Four electrons in a box with a barrier, in one dimension

Four electrons (ħ = m = 1) move in the continuum between hard walls at x = ±5, in the potential v(x) = 0.5χ[−0.5, 0.5], where χ is 1 on its interval and 0 elsewhere. They have the softened Coulomb repulsion w(r) = 0.5/√(r² + 1). E is the lowest singlet, and E′ the lowest triplet.

Bounds, including those on w, one-electron levels and Onsager's cost, are rounded outwards (lower ones down, upper ones up). Tabulated gaps and the percentage recovered come from the printed numbers.

The lowest one-electron levels are:
orbital | free wavenumber | energy to first order in v | certified at least
1 | (1/10)π | 0.049 + 0.099 | 0.119
2 | (1/5)π | 0.197 + 0.003 | 0.200
3 | (3/10)π | 0.444 + 0.093 | 0.539
4 | (2/5)π | 0.790 + 0.012 | 0.800
5 | (1/2)π | 1.234 + 0.082 | 1.323
Dropping w gives E ≥ 2 × 0.119 + 2 × 0.200 = 0.638, and w ≥ w(10) ≥ 0.049 for each of six pairs raises that to 0.932.

Onsager: w is positive definite, so the four electrons with countercharges 0.9, 1, 1 and 0.9 at −3.25, −1.75, 1.75 and 3.25 have energy ≥ 0, self-terms included. In place of their repulsion, v gains 0.9w(|x + 3.25|) + w(|x + 1.75|) + w(|x − 1.75|) + 0.9w(|x − 3.25|), at a cost of ½(4 + 0.9² + 1² + 1² + 0.9²)w(0) + 1.8w(1.5) + w(3.5) + 1.8w(5) + 0.81w(6.5) ≤ 2.780. The new levels give E ≥ 2 × 1.005 + 2 × 1.095 − 2.780 = 1.420, recovering 68% of w's effect (about 1.15).

A preliminary trial state gives E ≤ 1.8. Bazley's inequality w ≥ P[P(w + c)⁻¹P]⁻¹P − c holds for any projection P and shift c > 0. If P keeps the orbital products with energy under the cutoff 1.8 + 6c, all others stay at or above 1.8, and a finite matrix gives the bound. Projected singly, the pairs in the orbitals (1,1,2,2), even or odd under exchange, would trade means for harmonic means:
pair | number | ⟨w⟩ | 1/⟨1/(w + 0.05)⟩ − 0.05
(1,1) even | 1 | 0.244 | 0.189
(1,2) odd | 3 | 0.231 − 0.105 ≈ 0.126 | 0.115
(1,2) even | 1 | 0.231 + 0.105 ≈ 0.336 | 0.295
(2,2) even | 1 | 0.234 | 0.165
First order is about 0.638 + 0.244 + 3 × 0.126 + 0.336 + 0.234 ≈ 1.830. The cutoff 2.1 keeps 19 singlets and gives 1.773. The best trial state's main configurations in the first eight orbitals have these uncertified weights.
orbitals | energy | in that matrix's lowest state | in the best trial state
(1,1,2,2) | 2 × 0.119 + 2 × 0.200 = 0.638 | 0.9459 | 0.9457
(1,2,2,3) | 0.119 + 2 × 0.200 + 0.539 = 1.058 | 0.0318 | 0.0288
(1,1,2,4) | 2 × 0.119 + 0.200 + 0.800 = 1.238 | 0.0131 | 0.0125
(1,2,3,4) | 0.119 + 0.200 + 0.539 + 0.800 = 1.658 | 0.0028 | 0.0032
(1,1,3,3) | 2 × 0.119 + 2 × 0.539 = 1.316 | 0.0027 | 0.0028
(2,2,3,3) | 2 × 0.200 + 2 × 0.539 = 1.478 | 0.0014 | 0.0016
(1,2,2,5) | 0.119 + 2 × 0.200 + 1.323 = 1.842 | 0.0009 | 0.0016
all others | – | 0.0014 | 0.0038

Rayleigh–Ritz gives upper bounds, and gaps are relative to w's effect, 1.15.
c | cutoff | states | lower | upper | gap | time
0.05 | 2.1 | 19 | 1.773 | 1.795 | 1.9% | 50 ms
0.2 | 3 | 49 | 1.7852 | 1.7915 | 0.55% | 60 ms
0.5 | 4.8 | 149 | 1.78964 | 1.79057 | 0.081% | 90 ms
1 | 7.8 | 452 | 1.79032 | 1.79045 | 0.011% | 0.23 s
2 | 13.8 | 1560 | 1.790413 | 1.790426 | 0.0011% | 2.1 s
So 1.790413 ≤ E ≤ 1.790426. Even without w, the enclosures of the orbital energies would leave a gap of 5.6×10⁻⁶. The trial state has ⟨Σw⟩ ≈ 1.12 and largest natural occupations 1.987, 1.986, 0.017, 0.009.

The same method encloses the other states.
state | bound without w | main orbitals and weight | lower | upper | minus E
lowest triplet | 0.977 | (1,1,2,3), 92% | 2.101336 | 2.101371 | [0.310910, 0.310958]
lowest quintet | 1.658 | (1,2,3,4), 99% | 2.6262955 | 2.6263041 | [0.8358695, 0.8358911]
The ratio of the quintet's excitation energy to the triplet's lies in [2.68804, 2.68854].

Other repulsions give:
w | E | E′ − E
0.05/√(r² + 1) | [0.75880, 0.75882] | [0.33690, 0.33694]
0.125/√(r² + 1) | [0.93499, 0.93502] | [0.33340, 0.33347]
0.25/√(r² + 1) | [1.22453, 1.22460] | [0.32682, 0.32696]
0.75/√(r² + 1) | [2.34108, 2.34128] | [0.29174, 0.29211]